A moment bootstrap for the extended Hubbard model on a two-dimensional net with triangles, hexagons and five sites per cell at n = 1

Spin-½ electrons move on an infinite two-dimensional lattice with sites A, B, C, D and E in each cell. Each cell's bonds, with the far end's cell offset in brackets, are of three types:
  α: A–B, A–D, B–C, B–E, C–D, D–E
  β: B–D
  γ: D–B(1,0), D–B(0,1)
Coordination numbers are 2 for A, C and E, and 6 for B and D.

  H = Σ_bonds [−t T_ij + V q_i q_j] + Σ_sites (U/2) q_i²,

with T_ij = Σ_σ (c†_iσ c_jσ + h.c.) and q_i = n_i − 1. Here t = 1, V = 1.5 and U = 3. There is n = 1 electron per site, and e is the ground-state energy per site. Which families of operators raise the lower bound on e most?

Bounds on e are rounded outwards (lower ones down, upper ones up). Gaps and percentages come from the rounded bounds.

For any operators O_a, the matrix ⟨O_a† O_b⟩ is positive semidefinite. The expectation values (moments) of a ground state averaged over the symmetries of H obey this. So the least energy of all symmetric moments that do, and that have the given density, is a lower bound, which a sum of squares certifies. Sites are named by position, so B10 is site B of cell (1,0). The equations of motion
  [c↑(A00), H] = 3(n↓(A00) − ½) c↑(A00) − [c↑(B00) + c↑(D00)] + 1.5 [q(B00) + q(D00)] c↑(A00),
  [c↑(B11), H] = −[c↑(D01) + c↑(D10) + c↑(A11) + c↑(C11) + c↑(D11) + c↑(E11)] + 3(n↓(B11) − ½) c↑(B11) + 1.5 [q(D01) + q(D10) + q(A11) + q(C11) + q(D11) + q(E11)] c↑(B11)
suggest which O to try.

Positive density matrices on single bonds, kept throughout, give e ≥ −4.2497. At that optimum the amplitudes g = ⟨c†_i↑ c_j↑⟩ around site B have Σg² = 6 × 0.4932² ≈ 1.459, above Pauli's limit ⟨n↑⟩(1 − ⟨n↑⟩) = 0.500 × 0.500 ≈ 0.250. Operators are taken from windows: those of radius 0 to 2, counted in bonds, around the site B00 hold 1, 7 and 19 sites. Taking as O every c_i and c†_i in the largest window gives −2.4823. That optimum has Σg² = 5 × 0.188² + 0.151² ≈ 0.200. The site is empty, spin up, spin down or doubly occupied with probabilities 0.48156, 0.01844, 0.01844 and 0.48156, for which Cauchy–Schwarz allows 0.01844(√0.48156 + √0.48156)² ≈ 0.036, so no state has these moments. Adding b_iσ = (2n_i,−σ − 1)c_iσ gives −2.0637. With windows of radius 0, 1 and 2 this bound is −4.2497, −2.1569 and −2.0637.

Upper bounds come from trial states. Uncorrelated sites, filled at random so as to minimize just the on-site terms, have energy 0. A Hartree–Fock state in a doubled cell (densities that differ by up to 1.76 on equivalent sites) gives e ≤ −1.1373. Separate strips holding 17/18 of the bonds, in matrix-product states of bond dimension 50, give e ≤ −0.9165. A gap is the distance from a lower bound to −1.1373, relative to the energy 1.1373 gained over the uncorrelated sites.

Each round now tries every remaining family and keeps the best. One-site operators fill the window of radius 2, and the others that of radius 1, which has 9 bonds. Here a pair i, j is a bond; a triple i, j, k is any three connected sites; l is two bonds from i; S is the spin. Adjoints and all spin components are included. The 3-site ρ is the density matrix of the sites A00 B00 D00, A00 B00 C00, A00 D00 B01, B00 D00 B01 and D00 B01 B10. A ground state also has ⟨[H, O]⟩ = 0, which is tried for number-conserving O of low degree whose equation needs no new moments. Trials above a size limit were skipped. Each entry is the rise of the rounded lower bound, in percent of the distance 0.9264 from −2.0637 to the upper bound, and 0 stands for anything under 0.05.
family | new moments at first | round 1 | round 2 | round 3 | round 4 | round 5
{n_i, n_i², S_i, c†_i c_j} | 194 | 65.8 | 5.9 | 0.1 | 1.1 | 0.2
{c_i c_i, c_i c_j} | 63 | 10.4 | 0 | 0 | 0.1 | 0
q_i c_j | 123 | 79.8 | kept | kept | kept | kept
S_i c_j | 129 | 6.5 | 3.7 | 1.5 | 2.1 | kept
c†_i c_j c_j | 124 | 1.2 | 1.5 | 0.7 | 1.2 | 0.7
S_i b_j | 129 | 7.4 | 0.5 | 0.1 | 0.6 | not tried
c†_i c_j c_k | 766 | 0.1 | 8.5 | 2.8 | kept | kept
c_i c_l | 31 | 0 | 0 | 0 | 0 | 0
q_i c_l | 170 | 9.3 | 9.5 | kept | kept | kept
S_i S_l | 23 | 0 | 0 | 0 | 0 | 0
3-site ρ | 284 | 52.6 | 3.5 | 0.5 | 0.6 | 0.3
⟨[H, O]⟩ = 0 | 0 | no equations | 0.1 | 0 | 0.8 | 0.4
Once q_i c_j is in, the gain from c†_i c_j c_k grows from 0.1% to 8.5%. Once c†_i c_j c_k is in, the gain from {n_i, n_i², S_i, c†_i c_j} grows from 0.1% to 1.1%. Most of what {n_i, n_i², S_i, c†_i c_j} offered in round 1 is also supplied by q_i c_j. Most of what 3-site ρ offered in round 1 is also supplied by q_i c_j.

In the ladder each row adds to those above it. The last columns are some uncertified means at one optimum. Sums and limits use their unrounded values.
added | moments | largest matrix | seconds for this solve alone | lower bound | gap | q_i² on A, C and E | T_ij on α | q_i q_j on α | q_i q_j on β | T_ij on γ | Σg² | its Cauchy–Schwarz limit
bonds only | 30 | 4 | <0.1 | −4.2497 | 274% | 0.582 | 1.973 | −0.582 | −0.582 | 1.973 | 1.459 | 0.243
c_i | 52 | 19 | <0.1 | −2.4823 | 118% | 0.963 | 0.754 | −0.963 | −0.963 | 0.754 | 0.200 | 0.036
b_i | 106 | 38 | <0.1 | −2.0637 | 81% | 0.726 | 0.683 | −0.726 | −0.659 | 0.727 | 0.170 | 0.199
q_i c_j | 229 | 56 | 0.2 | −1.3246 | 16% | 0.451 | 0.700 | −0.419 | 0.280 | 0.575 | 0.144 | 0.221
q_i c_l | 393 | 80 | 0.5 | −1.2363 | 8.7% | 0.514 | 0.665 | −0.460 | 0.337 | 0.520 | 0.125 | 0.212
c†_i c_j c_k | 1238 | 188 | 12 | −1.2107 | 6.5% | 0.518 | 0.658 | −0.452 | 0.328 | 0.550 | 0.125 | 0.209
S_i c_j | 1331 | 206 | 15 | −1.1914 | 4.8% | 0.581 | 0.650 | −0.495 | 0.378 | 0.535 | 0.119 | 0.205
c†_i c_j c_j | 1421 | 224 | 16 | −1.1848 | 4.2% | 0.599 | 0.649 | −0.506 | 0.385 | 0.531 | 0.118 | 0.202
all the others at once | 2084 | 242 | 29 | −1.1737 | 3.2% | 0.716 | 0.639 | −0.581 | 0.431 | 0.504 | 0.111 | 0.193
A spin with six neighbours has Σ_j S_i·S_j ≥ −2. In the row 'b_i', site B holds a spin with probability 0.274, which allows −0.548, yet the sum is −0.589. The later rows respect this to 0.01 at that site.

From the bound −1.1848 after round 5, leaving out q_i c_j costs 0.6677; c_i costs 0.0555; c†_i c_j c_k costs 0.0299; q_i c_l costs 0.0207; S_i c_j costs 0.0145; b_i costs 0.0119; c†_i c_j c_j costs 0.0066.

The gap 0.0364 of the best bound splits among the terms of H by the difference of their uncertified means:
term | coefficient per site | mean in the bound | in the best trial state | part of the gap
q_i² on A, C and E | 0.9 | 0.71591 | 0.88586 | 0.1530
q_i² on B and D | 0.6 | 0.73918 | 0.79768 | 0.0351
T_ij on α bonds | −1.2 | 0.63893 | 0.61513 | 0.0286
q_i q_j on α bonds | 1.8 | −0.58134 | −0.72529 | −0.2591
T_ij on β bonds | −0.2 | 0.20813 | 0.09016 | 0.0236
q_i q_j on β bonds | 0.3 | 0.43111 | 0.57968 | 0.0446
T_ij on γ bonds | −0.4 | 0.50392 | 0.39541 | 0.0434
q_i q_j on γ bonds | 0.6 | −0.55744 | −0.61206 | −0.0328

Result: −1.1737 ≤ e ≤ −1.1373, a gap of 3.2%.